O(4) quantum rotors on the checkerboard lattice

Each site of the infinite checkerboard lattice (a square lattice with both diagonals in every second square) has a unit vector n with 4 components, whose squared angular momentum L² has levels l(l + 2). A site has 4 square bonds and 2 diagonal bonds.
H = ½ Σ L_i² − ¼ Σ_square n_i·n_j − ½ Σ_diagonal n_i·n_j.
Bound the ground-state energy per site, e.

Bounds are rounded outwards (lower ones down, upper ones up). Gaps come from the printed bounds.

Write the coupling as −n·γn, where the matrix γ has 1/8 on square bonds and 1/4 on diagonal bonds. Then −1 ≤ γ ≤ 1, and dropping L² gives e ≥ −1. Next give each bond the share |γ_ij| of its ends' kinetic energy. Its ground state is rotation invariant, and there it is |γ_ij| times the pendulum L² − 2 cos θ, with cos θ = n_i·n_j, which is tridiagonal on the zonal harmonics C_l, since cos θ C_l = ((l + 2)C_(l+1) + l C_(l−1))/(2l + 2). Its off-diagonal entries are negative, so putting any positive numbers in place of the C_l bounds it by the least ratio of a row's value to its C_l. Successive ratios C_l/C_(l−1) = 0.157, 0.0809, 0.0534, 1, 1, … give at least −0.3143. The shares add up to ½ per site, so e ≥ −0.158.

Completing a square gives L_i² ≥ div F_i − F_i² for any tangent field F_i. For a matrix B = b(γ), let F_i be the part of (Bn)_i tangent to the sphere, and s = n_i·(Bn)_i. Then L_i² ≥ 3(B_ii − s) + s² − (Bn)_i², and s² − 3s ≥ −9/4. What is left of H is a quadratic form in unit vectors, which its extreme eigenvalue bounds, so
e ≥ (3/2) tr b − 9/8 − ½ max(b² + 2γ),
with the trace taken per site and the maximum over −1 ≤ γ ≤ 1. Closed walks, with steps u = 1/8 and v = 1/4, give tr γ² = 4u² + 2v² = 3/16, tr γ³ = 12u²v = 3/64, tr γ⁴ = 36u⁴ + 40u²v² + 6v⁴ = 73/1024, tr γ⁵ = 240u⁴v + 100u²v³ = 5/128 and tr γ⁶ = 400u⁶ + 1140u⁴v² + 264u²v⁴ + 20v⁶ = 327/8192, while tr γ = 0.
b = 1.703 − 0.587γ has tr b = 1.703 and b² + 2γ = 2.900209 + 0.000678γ + 0.344569γ² ≤ 3.2455, so e ≥ −0.194.
b = 1.645 − 0.632γ − 0.168γ² has tr b = 1.6135 and b² + 2γ = 2.706025 − 0.07928γ − 0.153296γ² + 0.212352γ³ + 0.028224γ⁴ ≤ 2.7142, so e ≥ −0.062.
b = 1.628 − 0.617γ − 0.147γ² − 0.058γ³ has tr b ≈ 1.59772 and b² + 2γ = 2.650384 − 0.008952γ − 0.097943γ² − 0.00745γ³ + 0.093181γ⁴ + 0.017052γ⁵ + 0.003364γ⁶ ≤ 2.6506, so e ≥ −0.054.
The spherical model's b = √(2.556 − 2γ) has tr b ≥ 1.5707 by Gauss quadrature, so e ≥ −0.047.

From above, independent rotors with |ψ|² = exp(κ cos θ) have ⟨cos θ⟩ = m(κ) = I₂(κ)/I₁(κ) and energy (3/8)κm − m². No κ that was tried goes below 0. Let h = 2γn. The Jastrow state |ψ|² = exp(½β Σ n·h) has, by parts, the energy ((3/8)β − ½)⟨n·h⟩. Take β = 0.62. Given the neighbours, n·h has the mean |h|m(β|h|). As m(x)/x falls, |h| ≤ 2, and ⟨h²⟩ ≥ 3/4 by Griffiths' inequality, ⟨n·h⟩ ≥ (3/8)m(1.24) ≥ 0.1094, and e ≤ −0.029. If |ψ|² is the distribution of the directions of correlated Gaussian vectors, the bound is only −0.026.

The table collects the lower bounds, by the degree of b. Gaps to −0.029 are relative to the best trial state's |e|, 0.029.
method | e ≥ | gap | seconds
single bonds | −0.158 | 445% | –
degree 1 | −0.194 | 569% | 0.005
degree 2 | −0.062 | 114% | 0.01
degree 3 | −0.054 | 86% | 0.01
degree 5 | −0.048 | 66% | 0.01
degree 8 | −0.047 | 62% | 0.03
square root | −0.047 | 62% | 0.2
So −0.047 ≤ e ≤ −0.029. Second-order perturbation theory gives −(2 × 1/16 + 1/4)/12 ≈ −0.031, which isn't excluded. Spin waves give −1 + 3/2 × 1.367 ≈ 1.05, above a trial state.

With N components, the coupling scaled as N(N − 1), and the better lower bound's gap relative to the size of the upper bound:
N | factor | e ≥ (bonds) | e ≥ (square root) | e ≤ | state | gap
2 | 1/6 | −0.0267 | −0.0127 | −0.0049 | Jastrow | 159%
3 | 1/2 | −0.0791 | −0.0269 | −0.0147 | Jastrow | 83%
5 | 5/3 | −0.2601 | −0.0727 | −0.0486 | Jastrow | 50%
9 | 6 | −0.931 | −0.233 | −0.182 | Gaussian | 28%
16 | 20 | −3.081 | −0.732 | −0.638 | Gaussian | 15%
32 | 248/3 | −12.688 | −2.917 | −2.725 | Gaussian | 7.0%